Bounds on the charge dispersion of a superconducting island with Josephson energy −cos φ − 20 cos 3φ

A superconducting island has H = 4(n − g)² + V in units of its charging energy e²/2C, with V = −cos φ − 20 cos 3φ. The phase φ has period 2π, and n = −i d/dφ counts Cooper pairs, with no cut-off. The offset charge is g. V has a local minimum of −21.0 at φ = 0; local minima of −19.5 at φ ≈ ±2.09; local maxima of 19.5 at φ ≈ ±1.05; a local maximum of 21.0 at φ = π. Bound the charge dispersion, Δ, which is the ground energy at g = ½ minus that at g = 0.

Bounds, including derived ones, are rounded outwards (lower ones down, upper ones up). The relative width of Δ's interval comes from the printed numbers.

Gauging g away makes ψ periodic at g = 0 and antiperiodic at g = ½. Let E₀ be the lowest periodic level, and E₊ and E₋ the lowest even and odd antiperiodic ones, so that Δ = min(E₊, E₋) − E₀. In z = cos φ, V = −80z³ + 59z. Each of these states has the sign of a known function G, so μₜ = ∫zᵗ Gψ dφ are moments of a positive measure (Handy and Bessis). Write (H − E)Gh = GR, with primes for d/dz. Then ∫GRψ = 0 for h = zᵗ is their recursion, and their Hankel minors are nonnegative.
For E₀, with G = 1 and μ₀ = 1:
  R = (4z² − 4)h″ + 4zh′ + (−80z³ + 59z − E)h
  −80μₜ₊₃ + 59μₜ₊₁ + [4t² − E]μₜ − 4t(t − 1)μₜ₋₂ = 0
  μ₃ = (−E + 59μ₁)/80
  μ₄ = (4μ₁ − Eμ₁ + 59μ₂)/80
  μ₅ = (−640 − 59E + 3481μ₁ + 1280μ₂ − 80Eμ₂)/6400
  μ₂μ₄ − μ₃² = (−E² + 118Eμ₁ − 3481μ₁² + 320μ₁μ₂ − 80Eμ₁μ₂ + 4720μ₂²)/6400 ≥ 0
For E₊, with G = cos(φ/2) and μ₀ = 1:
  R = (4z² − 4)h″ + (8z − 4)h′ + (−80z³ + 59z + 1 − E)h
  −80μₜ₊₃ + 59μₜ₊₁ + [(2t + 1)² − E]μₜ − 4tμₜ₋₁ − 4t(t − 1)μₜ₋₂ = 0
  μ₃ = (1 − E + 59μ₁)/80
  μ₄ = (−4 + 9μ₁ − Eμ₁ + 59μ₂)/80
  μ₅ = (−581 − 59E + 2841μ₁ + 2000μ₂ − 80Eμ₂)/6400
  μ₂μ₄ − μ₃² = (−1 + 2E − E² − 118μ₁ + 118Eμ₁ − 320μ₂ − 3481μ₁² + 720μ₁μ₂ − 80Eμ₁μ₂ + 4720μ₂²)/6400 ≥ 0
For E₋, with G = sin(φ/2) and μ₀ = 1:
  R = (4z² − 4)h″ + (8z + 4)h′ + (−80z³ + 59z + 1 − E)h
  −80μₜ₊₃ + 59μₜ₊₁ + [(2t + 1)² − E]μₜ + 4tμₜ₋₁ − 4t(t − 1)μₜ₋₂ = 0
  μ₃ = (1 − E + 59μ₁)/80
  μ₄ = (4 + 9μ₁ − Eμ₁ + 59μ₂)/80
  μ₅ = (−581 − 59E + 4121μ₁ + 2000μ₂ − 80Eμ₂)/6400
  μ₂μ₄ − μ₃² = (−1 + 2E − E² − 118μ₁ + 118Eμ₁ + 320μ₂ − 3481μ₁² + 720μ₁μ₂ − 80Eμ₁μ₂ + 4720μ₂²)/6400 ≥ 0

An h with R > 0 contradicts this, and so excludes E. For G = 1 and E = −5.7,
  h = z⁷ + 7z⁶ − 7.6z⁴ + 11z³ + 3.5z² − 6.5z + 5.21
  h′ = 7z⁶ + 42z⁵ − 30.4z³ + 33z² + 7z − 6.5
  h″ = 42z⁵ + 210z⁴ − 91.2z² + 66z + 7
  R = −80z¹⁰ − 560z⁹ + 59z⁸ + 1222.7z⁷ + 167.9z⁶ − 896.4z⁵ − 200.72z⁴ + 248.4z³ + 57.25z² − 19.66z + 1.697
R is positive for −1 < z < 1, with minimum 0.072 at z ≈ 0.768. As h > 0 too, the local energy E + R/h exceeds E, and E₀ > −5.7 (Barta).
For G = 1 and E = −4.7,
  h = −z⁷ − 10z⁶ − z⁵ + 10.5z⁴ − 16z³ − 5z² + 9.4z − 7.56
  h′ = −7z⁶ − 60z⁵ − 5z⁴ + 42z³ − 48z² − 10z + 9.4
  h″ = −42z⁵ − 300z⁴ − 20z³ + 126z² − 96z − 10
  R = 80z¹⁰ + 800z⁹ + 21z⁸ − 1630.7z⁷ − 266z⁶ + 1082.8z⁵ + 225.35z⁴ − 261.4z³ − 52.9z² + 19.74z + 4.468
R is positive for −1 < z < 1, with minimum 0.13 at z ≈ −0.272. Here h < 0, so the local energy E + R/h is below E, and E₀ < −4.7.
For G = cos(φ/2) and E = −5.5,
  h = z⁷ + 100z⁶ + 70z⁵ − 130z⁴ + 105z³ + 126z² − 114z + 87.2
  h′ = 7z⁶ + 600z⁵ + 350z⁴ − 520z³ + 315z² + 252z − 114
  h″ = 42z⁵ + 3000z⁴ + 1400z³ − 1560z² + 630z + 252
  R = −80z¹⁰ − 8000z⁹ − 5541z⁸ + 16530.5z⁷ + 13152z⁶ − 11463z⁵ − 9330z⁴ + 2660.5z³ + 2097z² − 36.2z + 14.8
R is positive for −1 < z < 1, with minimum 4.0 at z ≈ 0.761. Also h > 0, so E₊ > −5.5.
For G = cos(φ/2) and E = −4.6,
  h = −z⁷ − 10z⁶ − 7z⁵ + 12.3z⁴ − 11.4z³ − 13.2z² + 11.4z − 8.596
  h′ = −7z⁶ − 60z⁵ − 35z⁴ + 49.2z³ − 34.2z² − 26.4z + 11.4
  h″ = −42z⁵ − 300z⁴ − 140z³ + 147.6z² − 68.4z − 26.4
  R = 80z¹⁰ + 800z⁹ + 501z⁸ − 1803.6z⁷ − 1209z⁶ + 1310.5z⁵ + 808.28z⁴ − 338.96z³ − 171.72z² + 27.076z + 11.8624
R is positive for −1 < z < 1, with minimum 0.086 at z ≈ 0.936. Here h < 0, so the local energy E + R/h is below E, and E₊ < −4.6.
Together these prove only E₊ − E₀ < 1.1. The table has the best bounds found as more moments are used, each with an exactly checked h. Diagonalization guides the search for E.

moments up to | E₀ | E₊ | E₋ | Δ | seconds
z⁴ | [−20.20, 19.92] | [−19.59, 20.65] | [−18.58, 21.59] | ≤ 40.9 | 0.1
z⁶ | [−9.60, 0.21] | [−8.91, 1.01] | [−7.82, 3.59] | ≤ 10.7 | 0.1
z⁸ | [−9.00, −1.31] | [−6.83, −2.62] | [−5.67, −2.69] | ≤ 6.31 | 0.1
z¹⁰ | [−5.55, −4.88] | [−5.35, −4.72] | [−4.19, −3.57] | ≤ 0.83 | 0.1
z¹² | [−5.259, −5.192] | [−5.042, −5.004] | [−3.919, −3.895] | [0.150, 0.255] | 0.1
z¹⁶ | [−5.22597, −5.22555] | [−5.02308, −5.02272] | [−3.90718, −3.90684] | [0.20247, 0.20325] | 0.2
z²⁰ | [−5.2257600, −5.2257571] | [−5.02289747, −5.02289664] | [−3.90701913, −3.90701848] | [0.20285963, 0.20286336] | 0.3

The last interval for Δ has a width of 1.8×10⁻⁵ times its midpoint. At g = ½ the ground state is even about φ = 0 in this gauge, and the first excitation energy lies in [1.11587751, 1.11587899].

The same method gives Δ as the capacitance is scaled, with V and the unit of energy kept.

factor | Δ
0.5 | [1.244337, 1.244396]
1 | [0.20285963, 0.20286336]
2 | [0.001764997, 0.001765080]
3 | [0.0000238181, 0.0000238194]